The saturation field of the Hubbard model with exchange on the dimerized zigzag ladder

Spin-½ electrons move on an infinite one-dimensional lattice with sites A and B in each cell. Each cell's bonds, with the far end's cell offset in brackets, are of three types:
  α (strong): A–B, with t = 1, J = 2
  β (weak): B–A(1), with t = 0.8, J = 1.28
  γ (second neighbours): A–A(1), B–B(1), with t = 0.5, J = 0.5
Each site has four bonds.

  H = Σ_bonds [−t T_ij + J S_i·S_j] + Σ_sites U d_i,

with T_ij = Σ_σ (c†_iσ c_jσ + h.c.), n_i = n_i↑ + n_i↓, d_i = n_i↑ n_i↓ and S_i the spin at i. Here U = 1. There is n = 1 electron per site. A field adds −ω times the total Sᶻ. What is the least ω = ω_c at which the state with all spins up is a ground state?

Bounds are rounded outwards (lower ones down, upper ones up), and Lanczos's values of Δ up. Percentages come from the printed bounds.

A lower bound on ω_c. The polarized state cannot hop, and is an eigenstate of H with energy 0.535 per site. If one flipped spin changes H by Δ, a dilute gas of them wins for ω < −Δ. Apply S⁻_A − S⁻_B, summed over the cells R with phase exp(ikR) at k = π. Lanczos's recursion from this state has the diagonal elements −3, −0.765, ≈−1.0869, ≈−1.2801, ≈−0.97476 and squared couplings 6, 6.55125, ≈2.9232, ≈4.7649. Numbers marked ≈ are rounded from exact fractions, which the later steps use. Two vectors give Δ = −1.8825 − √(199809/160000 + 6) ≤ −4.5748, and further ones −5.1567, −5.2831 and −5.3378.
A larger basis has every configuration, up to translation, that H reaches in a few steps from a flip within one site. With 98 of them, the lowest Δ is about −5.188 at k = 0, −5.255 at π/6, −5.405 at π/3, −5.543 at π/2, −5.590 at 2π/3, −5.508 at 5π/6 and −5.374 at π. At k = 2π/3 the proved bounds are:
steps | configurations | ω_c is at least
1 | 10 | 5.1684
2 | 18 | 5.4797
3 | 26 | 5.5539
4 | 34 | 5.5767
6 | 50 | 5.5877
9 | 74 | 5.5896
12 | 98 | 5.5897
The flip can also fall apart. A hole at k = 3π/4 changes H by at most −2.4902, and a distant down electron at k = 0 by at most −2.8700, so ω_c ≥ 5.3602, which is no better.

An upper bound. Spread the terms of one cell of H − ωSᶻ − μ Σ n_i over equivalent places in a cluster operator h, or in several (I, II, …). The whole is then a positive sum of symmetric copies of these, so if all spins up is lowest in each, it is an exact ground state. The table has the least ω for which this was proved, with each type of term's total shared equally and with the shares optimized. In equal sharing, each of several clusters counts once for every symmetric copy that it has per cell. All sites are equivalent. Sites are named by position, so B1 is site B of cell 1.
row | sites | bonds | equal weights | optimized | excess over 5.5897 | seconds
(a) | A0 B0; B0 A1; A0 A1 | 1α; 1β; 1γ | 13.233 | 8.158 | 46% | 0.1
(b) | A0 B0 A1 | 1α 1β 1γ | 6.473 | 6.016 | 7.6% | <0.1
(c) | A0 B0 A1 B1 | 2α 1β 2γ | 7.000 | 5.897 | 5.5% | 0.1
(d) | A0 B0 A1 B1 A2 | 2α 2β 3γ | 6.630 | 5.817 | 4.1% | 0.4
(e) | A0 B0 A1 B1 A2 B2 | 3α 2β 4γ | 6.472 | 5.765 | 3.1% | 0.8
(f) | A0 B0 A1 B1 A2 B2 A3 | 3α 3β 5γ | 6.538 | 5.726 | 2.4% | 3

Row (a), with sites numbered from 1 as listed, has bonds α 12 in I, β 12 in II and γ 12 in III. At ω = 8.16 and μ = 0.082, take
  h on I = −T_12 + 2 S_1·S_2 + 0.007(d_1 + d_2)/2 + 0.049(n_1 + n_2)/2 − 6.771(Sᶻ_1 + Sᶻ_2)/2.
  h on II = −0.8 T_12 + 1.28 S_1·S_2 + 0.486(d_1 + d_2)/2 − 0.045(n_1 + n_2)/2 − 4.777(Sᶻ_1 + Sᶻ_2)/2.
  h on III = −T_12 + S_1·S_2 + 1.507(d_1 + d_2)/2 − 0.168(n_1 + n_2)/2 − 4.772(Sᶻ_1 + Sᶻ_2)/2.
All spins up has −2.8365, −2.1135 and −2.304. With Sᶻ lower by ½, 1, 3/2, … the lowest levels exceed that by about 0.17, 0.0006, 3.55, 6.77 on I; 0.10, 0.0007, 2.49, 4.78 on II; 0.03, 0.001, 2.41, 4.77 on III. So ω_c ≤ 8.16. The table's 8.158 has a separate certificate, not shown, with less rounded coefficients.

Row (b) has bonds α 12, β 23, γ 13. At ω = 6.02 and μ = 0.065, take
  h = −T_12 − 0.8 T_23 − T_13 + 2 S_1·S_2 + 1.28 S_2·S_3 + S_1·S_3 + 0.985 d_1 + 0.211 d_2 + 0.804 d_3 − 0.252 n_1 + 0.156 n_2 − 0.034 n_3 − 4.5 Sᶻ_1 − 4.322 Sᶻ_2 − 3.218 Sᶻ_3.
All spins up has −5.08. The levels exceed that by about 0.04, 0.003, 0.58, 3.40, 7.98, 12.04. So ω_c ≤ 6.02. The table's 6.016 has a separate certificate.

Row (c) has bonds α 12 34, β 23, γ 13 24. At ω = 5.9 and μ = 0.023, take
  h = −(T_12 + T_34)/2 − 0.8 T_23 − (T_13 + T_24)/2 + 2(S_1·S_2 + S_3·S_4)/2 + 1.28 S_2·S_3 + (S_1·S_3 + S_2·S_4)/2 + 0.488(d_1 + d_4)/2 + 1.512(d_2 + d_3)/2 − 0.062(n_1 + n_4)/2 + 0.016(n_2 + n_3)/2 − 4.427(Sᶻ_1 + Sᶻ_4)/2 − 7.373(Sᶻ_2 + Sᶻ_3)/2.
All spins up has −4.876. The levels exceed that by about 0.03, 0.002, 0.35, 1.41, 2.47, 4.74, 8.45, 11.80. So ω_c ≤ 5.9. The table's 5.897 has a separate certificate.

Row (e) has bonds α 12 34 56, β 23 45, γ 13 24 35 46. At ω = 5.77 and μ = −0.199, take
  h = −0.476(T_12 + T_56)/2 − 0.524 T_34 − 0.8(T_23 + T_45)/2 − 0.479(T_13 + T_46)/2 − 0.521(T_24 + T_35)/2 + 1.489(S_1·S_2 + S_5·S_6)/2 + 0.511 S_3·S_4 + 1.28(S_2·S_3 + S_4·S_5)/2 + 0.888(S_1·S_3 + S_4·S_6)/2 + 0.112(S_2·S_4 + S_3·S_5)/2 − 0.231(d_1 + d_6)/2 + 0.485(d_2 + d_5)/2 + 1.746(d_3 + d_4)/2 + 0.312(n_1 + n_6)/2 + 0.258(n_2 + n_5)/2 − 0.172(n_3 + n_4)/2 − 2.825(Sᶻ_1 + Sᶻ_6)/2 − 3.743(Sᶻ_2 + Sᶻ_5)/2 − 4.972(Sᶻ_3 + Sᶻ_4)/2.
All spins up has −4.302. The levels exceed that by about 0.03, 0.002, 0.05, 0.28, 0.59, 1.22, 2.27, 3.66, 5.06, 6.94, 9.38, 11.54. So ω_c ≤ 5.77. The table's 5.765 has a separate certificate.

Row (f) is best, and equal weights reach only 6.472. Result: 5.5897 ≤ ω_c ≤ 5.726. So no larger complex can lie more than 0.1363 per flip below the best of the trial states. The upper bound comes from row (f), by a separate certificate that is not shown.